An off-centre donor in a parabolic dot and a magnetic field

The confinement has ω_x = 0.5, ω_y = 0.5 and ω_z = 0.5, and B = 1 lies along z. In effective atomic units and without spin, H = ½(p + A)² + 0.125x² + 0.125y² + 0.125(z − 2)² − 1/r, with A = (−½y, ½x, 0). Enclose E, the lowest level with L_z = m = 0, in the 3D continuum.

Bounds, including intermediate ones, are rounded outwards (lower ones down, upper ones up). Gaps and percentages come from the printed numbers.

In this sector H = H₀ − 1/r with H₀ = ½p² + 0.25ρ² + 0.125z² − ½z + 0.5, where ρ² = x² + y². Its transverse frequency is 0.7071. Its spectrum in the sector starts at E₀ = 0.7071 + 0.5·0.5 ≈ 0.9571.

Dropping the harmonic terms leaves the Coulomb level n = 1, so E ≥ −1/2. By the diamagnetic inequality, 0.37(p + A)² − 1/r ≥ −0.5/0.74. The rest of H is at least 0.4136, so E ≥ −0.2621. Giving 0.365p² to the attraction puts its level n = 1 at −0.5/0.73. Then H₀ − 0.365p² starts at 0.9571·√0.27 ≥ 0.4973. Together, E ≥ −0.1877. From above, the trial function e^(−λr) with nℓ = 1s has ⟨H⟩ = 0.5λ² − λ + 0.5 + 0.625/λ², and λ = 1.4 gives E ≤ 0.3989.

To prove E ≥ ε, show that H − ε has no negative eigenvalue. For a share t of the kinetic energy, write H − ε = [t(p² + λ²)/2 − 1/r] + W. The bracket is diagonal in the Sturmians, which are Coulomb functions with the common exponent λ and ⟨1/r⟩ = 1. Its entries are tλn − 1, with n = radial nodes + ℓ + 1, so only the first few are negative. If W ≥ 0, then W ≥ WP(PWP)⁻¹PW for any projector P (Aronszajn), and with P on a few Sturmians that leaves a finite matrix. For one function φ, with w = ⟨s, Wφ⟩ on each Sturmian s, the determinant changes sign, so that one negative eigenvalue is lifted, if ⟨φ, Wφ⟩ + Σw²/(tλn − 1) < 0. Sturmians left out of a table have w = 0.

Take t = 0.38, λ = 1.8 and ε = 0.123. Then H₀ − 0.19p² starts at 0.95711·√0.62 ≥ 0.75362. That is at least ε + tλ²/2 = 0.7386, so W ≥ 0. For the single Sturmian φ with nℓ = 1s,
  Wφ = [1.116/r − 1.243 + 0.25ρ² + 0.125z² − ½z]φ.
The table has each operator's element between s and φ at λ = 1. By scaling, w is their sum with the weights −1.243/1.8 ≈ −0.69056, 0.25/1.8³ ≈ 0.042867, 0.125/1.8³ ≈ 0.021433 and −0.5/1.8² ≈ −0.15432, plus 1.116 for s = φ.
s (nℓ) | overlap | ρ² | z² | z | w | tλn − 1 | w²/(tλn − 1)
1s | 1 | 2 | 1 | 0 | 0.5326 | −0.316 | −0.8977
2s | −√2/2 | −3√2 | −3√2/2 | 0 | 0.2610 | 0.368 | 0.1851
2p | 0 | 0 | 0 | √2 | −0.2182 | 0.368 | 0.1294
3s | 0 | 2√3 | √3 | 0 | 0.1856 | 1.052 | 0.03274
3p | 0 | 0 | 0 | −√2/2 | 0.1091 | 1.052 | 0.01131
3d | 0 | −√6 | √6 | 0 | −0.05250 | 1.052 | 0.0026
4s | 0 | −1 | −1/2 | 0 | −0.05358 | 1.736 | 0.0017
4d | 0 | 1 | −1 | 0 | 0.02143 | 1.736 | 2.6e-4
The last column and ⟨φ, Wφ⟩ = 0.5326 add up to −0.0020 < 0. That lifts the bracket's only negative entry, so E ≥ 0.123.

A mixture φ = Σ c·s does better, at t = 0.45, λ = 1.5 and ε = 0.187. Then H₀ − 0.225p² starts at 0.957107·√0.55 ≥ 0.70980. That covers ε + tλ²/2 = 0.69325. With ⟨X⟩ for ⟨s, Xφ⟩ at λ = 1.5,
  w = ⟨s, Wφ⟩ = 0.825·n·c − 0.812⟨1⟩ + 0.25⟨ρ²⟩ + 0.125⟨z²⟩ − 0.5⟨z⟩.
s (nℓ) | c | ⟨1⟩ | ⟨ρ²⟩ | ⟨z²⟩ | ⟨z⟩ | w | tλn − 1 | w²/(tλn − 1)
1s | 20 | 13.805 | 12.083 | 6.0413 | 1.8856 | 8.1235 | −0.325 | −203.05
2s | −1 | −9.94493 | −23.4835 | −11.7418 | −4.00000 | 1.0867 | 0.35 | 3.3740
2p | 3 | 4.00000 | 5.33333 | 8.00000 | 12.8155 | −2.3724 | 0.35 | 16.081
3s | −1 | −1.18350 | 12.7046 | 6.35229 | 3.26599 | 0.82319 | 1.025 | 0.661
3p | 0 | −2.0000 | −8.0000 | −12.000 | −4.7972 | 0.52260 | 1.025 | 0.266
3d | 0 | 0 | −12.891 | 12.891 | 4.6188 | −3.9208 | 1.025 | 14.998
4s | 0 | 1.1547 | 6.2120 | 3.1060 | −0.94281 | 1.4750 | 1.7 | 1.28
4p | 0 | 0 | 5.0596 | 7.5895 | −2.7399 | 3.5835 | 1.7 | 7.5538
4d | 0 | 0 | 0.74208 | −0.74208 | −1.8856 | 1.0356 | 1.7 | 0.631
4f | 0 | 0 | −6.7462 | 6.7462 | 0 | −0.84328 | 1.7 | 0.418
5s | 0 | 0 | −8.2434 | −4.1217 | 0 | −2.5761 | 2.375 | 2.7942
5p | 0 | 0 | −1.1926 | −1.7889 | 1.2172 | −1.1304 | 2.375 | 0.538
5d | 0 | 0 | 4.9767 | −4.9767 | 0 | 0.62209 | 2.375 | 0.163
5f | 0 | 0 | 2.3851 | −2.3851 | 0 | 0.29814 | 2.375 | 0.0374
6s | 0 | 0 | 2.0951 | 1.0476 | 0 | 0.65473 | 3.05 | 0.141
6d | 0 | 0 | −1.5679 | 1.5679 | 0 | −0.19599 | 3.05 | 0.0126
Here Σ cw = 153.4 and the last column sums to −154.1. Their total is negative, so E ≥ 0.187.

Now P takes all Sturmians with n ≤ N. The upper bound is Rayleigh–Ritz's in the same shells, with its own λ, and both are checked in interval arithmetic.
N | functions | λ | t | lower | upper | gap/binding | seconds, given λ
1 | 1 | 1.7 | 0.41 | 0.142 | 0.40 | 0.35 | 0.01
2 | 3 | 1.3 | 0.54 | 0.182 | 0.284 | 0.14 | 0.03
3 | 6 | 1.8 | 0.349 | 0.2066 | 0.236 | 0.040 | 0.03
5 | 15 | 2 | 0.294 | 0.21535 | 0.2179 | 0.0034 | 0.04
7 | 28 | 2.5 | 0.204 | 0.216163 | 0.21636 | 2.7e-4 | 0.04
10 | 55 | 2.5 | 0.204 | 0.2162361 | 0.2162409 | 6.5e-6 | 0.08
14 | 105 | 4 | 0.08726 | 0.21623917 | 0.21623930 | 1.8e-7 | 0.2
With E₀ ≈ 0.957106781, the binding energy obeys 0.74086748 ≤ E₀ − E ≤ 0.74086762, and relative gaps use its lower end. The earlier lower bounds fall short of the best upper one by 96.7% (free atom), 65% (diamagnetic inequality), 55% (shared kinetic energy), 13% (one-function projection) and 3.9% (mixture).

Perturbation theory from −1/2 adds 1.125 at first order, and −1075/768 (ℓ = 0), −0.5625 (ℓ = 1) and −5/96 (ℓ = 2) at second order. Its total, −1.39, is below the best lower bound by 217% of the binding energy.

Keeping only the lowest angular momenta, at N = 7 and the same λ, with t searched afresh:
max ℓ | its weight in ψ at N = 14 (uncertified) | lower | upper
0 | 0.8229 | 0.117 | 0.36
1 | 0.1424 | 0.203 | 0.256
2 | 0.0284 | 0.2144 | 0.227
3 | 0.0051 | 0.21593 | 0.2188
4 | 9.2e-4 | 0.216142 | 0.21685

The best Ritz function's moments (uncertified), with the first trial's in brackets, are ⟨1/r⟩ ≈ 1.12 (1.40), ⟨ρ²⟩ ≈ 0.951 (1.02), ⟨z²⟩ ≈ 1.24 (0.510) and ⟨z⟩ ≈ 0.682 (0).

Varying B:
B | E₀ | binding at least | at most
0.35 | 0.7797 | 0.67895 | 0.67896
0.7 | 0.8603 | 0.70810 | 0.70811
1 | 0.9571 | 0.74086 | 0.74087
1.4 | 1.110 | 0.78874 | 0.78875

The sector's lowest level of H + gz is concave in g, and its slope is the mean ⟨z⟩. So the chords between lower bounds at ±g and E ≤ 0.21623930 enclose that mean.
g | lower at g | lower at −g | mean ≥ | ≤
0.1 | 0.27309835 | 0.13238511 | 0.56 | 0.84
0.01 | 0.22293506 | 0.20928092 | 0.669 | 0.696
0.002 | 0.21759894 | 0.21486889 | 0.6798 | 0.6853